Sums of squares for the gap of a 6-state chain with a matrix-product ground state

On an infinite chain with the states |0⟩, |1⟩, |2⟩, |3⟩, |4⟩, |5⟩, Ω has amplitudes ⋯A(s₁)A(s₂)⋯, where
A(0) = [[0,0,0], [1,0,0], [0,1,0]]
A(1) = [[0,1,0], [0,0,−1], [0,0,0]]
A(2) = [[1,0,0], [0,1,0], [0,0,1]]
A(3) = [[0,0,0], [0,0,0], [1,0,0]]
A(4) = [[0,1,0], [0,0,1], [0,0,0]]
A(5) = [[1,0,0], [0,−1,0], [0,0,−1]]
In H = Σhᵢ, each h = P₁ + P₂ + P₃ + 3P₄ + P₅ + P₆ + P₇ + P₈ + P₉ acts on 2 adjacent sites. The P's project on the spans of these orthogonal vectors (squared norms in brackets):
P₁: φ₁ = |03⟩ (1)
P₂: φ₂ = |30⟩ (1)
P₃: φ₃ = |33⟩ (1)
P₄: φ₄ = |00⟩ − |23⟩ (2); φ₅ = |32⟩ − |35⟩ (2); φ₆ = |00⟩ + |23⟩ − |32⟩ − |35⟩ (4); φ₇ = |00⟩ + |23⟩ + |32⟩ + |35⟩ + 4|53⟩ (20)
P₅: φ₈ = |22⟩ − |55⟩ (2); φ₉ = |25⟩ − |52⟩ (2); φ₁₀ = |01⟩ + |04⟩ + |10⟩ − |40⟩ (4); φ₁₁ = 2|10⟩ − |22⟩ − |25⟩ + 2|40⟩ − |52⟩ − |55⟩ (12); φ₁₂ = |01⟩ − 3|04⟩ + |10⟩ + |22⟩ − |25⟩ − |40⟩ − |52⟩ + |55⟩ (16)
P₆: φ₁₃ = |02⟩ − |20⟩ (2); φ₁₄ = |13⟩ + |43⟩ (2); φ₁₅ = |31⟩ − |34⟩ (2); φ₁₆ = |05⟩ + |13⟩ − |43⟩ − |50⟩ (4); φ₁₇ = |05⟩ + |31⟩ + |34⟩ + |50⟩ (4); φ₁₈ = 2|02⟩ + |13⟩ + 2|20⟩ − |31⟩ − |34⟩ − |43⟩ + 2|50⟩ (16)
P₇: φ₁₉ = |11⟩ + |14⟩ (2); φ₂₀ = |41⟩ + |44⟩ (2); φ₂₁ = |11⟩ − |14⟩ − |41⟩ + |44⟩ (4)
P₈: φ₂₂ = |12⟩ + |15⟩ (2); φ₂₃ = |21⟩ − |54⟩ (2); φ₂₄ = |12⟩ − |15⟩ − |21⟩ − |54⟩ (4)
P₉: φ₂₅ = |24⟩ − |42⟩ (2); φ₂₆ = |45⟩ + |51⟩ (2); φ₂₇ = |24⟩ + |42⟩ + |45⟩ − |51⟩ (4)
Bound the bulk gap Δ.

All bounds are rounded outwards (lower ones down, upper ones up). The percentage width comes from the printed bounds, as does the percentage after “at least”, which is rounded down.

The entries of A(s₁)A(s₂) give the 2-site states that occur in Ω:
(1,1): |10⟩ + |22⟩ + |25⟩ + |40⟩ + |52⟩ + |55⟩
(1,2): |12⟩ − |15⟩ + |21⟩ + |24⟩ + |42⟩ − |45⟩ + |51⟩ + |54⟩
(1,3): −|11⟩ + |14⟩ − |41⟩ + |44⟩
(2,1): |02⟩ + |05⟩ − |13⟩ + |20⟩ + |43⟩ − |50⟩
(2,2): |01⟩ + |04⟩ − |10⟩ + |22⟩ − |25⟩ + |40⟩ − |52⟩ + |55⟩
(2,3): −|12⟩ + |15⟩ − |21⟩ + |24⟩ + |42⟩ − |45⟩ + |51⟩ − |54⟩
(3,1): |00⟩ + |23⟩ + |32⟩ + |35⟩ − |53⟩
(3,2): |02⟩ − |05⟩ + |20⟩ + |31⟩ + |34⟩ − |50⟩
(3,3): −|01⟩ + |04⟩ + |22⟩ − |25⟩ − |52⟩ + |55⟩
They span 9 of 36 dimensions. Products of length 2 span all 3×3 matrices and 3 sites have exactly 9 zero-energy states. So on any longer stretch those differ only by their end indices, and Ω is the infinite chain's only one.

The transfer map E(X) = ΣA(s)XA(s)ᵀ is [[2,2,0], [1,2,2], [1,1,2]] on X₁₁,X₂₂,X₃₃, [[0,0], [1,2]] on X₁₂,X₂₃ (likewise transposed) and 0 on X₁₃ (likewise transposed). From x⁴(x − 2)²(x³ − 6x² + 8x − 4) = 0 its top eigenvalue is λ = 4.383, with left eigenvector L = diag(1, 1.296, 1.087) and right R = diag(1, 1.191, 0.9196). The next in modulus is 2, so the correlation length is 1.27.

Upper bound. Superpose, with phases zˣ = e^(ikx), the states in which site x has B in place of A, where B(0) = 0, B(1) = e₂₂, B(2) = −e₃₂, B(3) = 0, B(4) = −e₂₂, B(5) = e₃₂ in matrix units eᵢⱼ. A term of H feels only the copies with B under it, and each φ with N ≠ 0 contributes (from unrounded λ, L and R, here and below):
φ | N = ⟨φ|BA + zAB⟩ | weight × tr(N†LNR)/‖φ‖²
φ₁₀ | 2e₂₁ | 1.296
φ₁₂ | 2e₂₁ − 4e₃₂ | 1.619
φ₁₃ | e₃₁ | 0.5437
φ₁₆ | −e₃₁ | 0.2718
φ₁₇ | e₃₁ | 0.2718
φ₂₁ | −4e₂₃ | 4.766
φ₂₄ | 2e₂₂ − 2e₃₃ | 2.544
φ₂₅ | e₂₂ − e₃₃ | 1.272
φ₂₆ | e₂₂ − e₃₃ | 1.272
The sum 13.856, over λ²tr(LR) = 68.076, is the energy per site: 0.2035 at k = 0. Copies 0,1,2,3 sites apart overlap by 0.366, 0.167, 0.0761, 0.0347, and the Fourier sum of all overlaps is the squared norm per site, 0.9793. So Δ ≤ 0.208. The single mode Σₓe^(ikx)(Oₓ − ⟨O⟩)Ω with O = |2⟩⟨0| and k = 0 gives 0.945. Optimizing B on 1, 2 sites (45, 270 parameters, 0.2 s) gives Δ ≤ 0.200, 0.189 at k = 0.

Lower bounds. Let εₘ be the least nonzero level of m consecutive terms with open ends. Terms more than 1 apart commute, so their products are ≥ 0, and ‖h‖ ≤ 3. Squaring the block and adding its translates, as Knabe did, then gives Δ ≥ (mεₘ − 3)/(m − 1), which no length below makes positive. More flexibly, a semidefinite program makes Σᵢⱼhᵢhⱼ/(m − |i − j|) − γΣhᵢ/m + Y⊗1 − 1⊗Y ≥ 0 on the block, where Y acts on the excited states of m − 1 terms, within each class of strings that they connect. Over all translates Y cancels and only distant products are missing, so H² ≥ γH and Δ ≥ γ.
m | largest matrix | εₘ ≥ | unknowns in Y | γ | seconds
2 | 44 | 0.3068 | 67 | fails (≈ −0.088) | 0.1
3 | 232 | 0.2428 | 3254 | 0.144 | 18

What mattered at m = 3. Each version of that inequality is limited by a worst block state (uncertified), whose products at distance 0, 1, … add up to about the best γ, in units of its energy. With Y = 0 it has 19, 51, 30% of its energy on successive terms, whereas Y forces equal shares.
version | % of its energy in the leading parts of h | products by distance | γ
Y = 0 | P₅: 46, P₆: 23, P₉: 15, P₈: 15, the rest: 1 | 1.000, −1.140, 0.015 | none
no products beyond distance 1 | P₇: 36, P₅: 28, P₉: 17, P₈: 10, the rest: 9 | 1.0064, −0.9811 | 0.0252
full | P₇: 37, P₅: 24, P₉: 17, P₈: 14, the rest: 8 | 1.007, −0.922, 0.060 | 0.144
The best trial state puts ≈0, ≈0, ≈0, <1, 20, 7, 34, 20, 19% of its energy in P₁, P₂, P₃, P₄, P₅, P₆, P₇, P₈, P₉.

So 0.144 ≤ Δ ≤ 0.189, a width of 24% of the upper bound. The level ε₃ exceeds Δ by at least 28%. A ring of 5 sites has gap 0.164 (uncertified).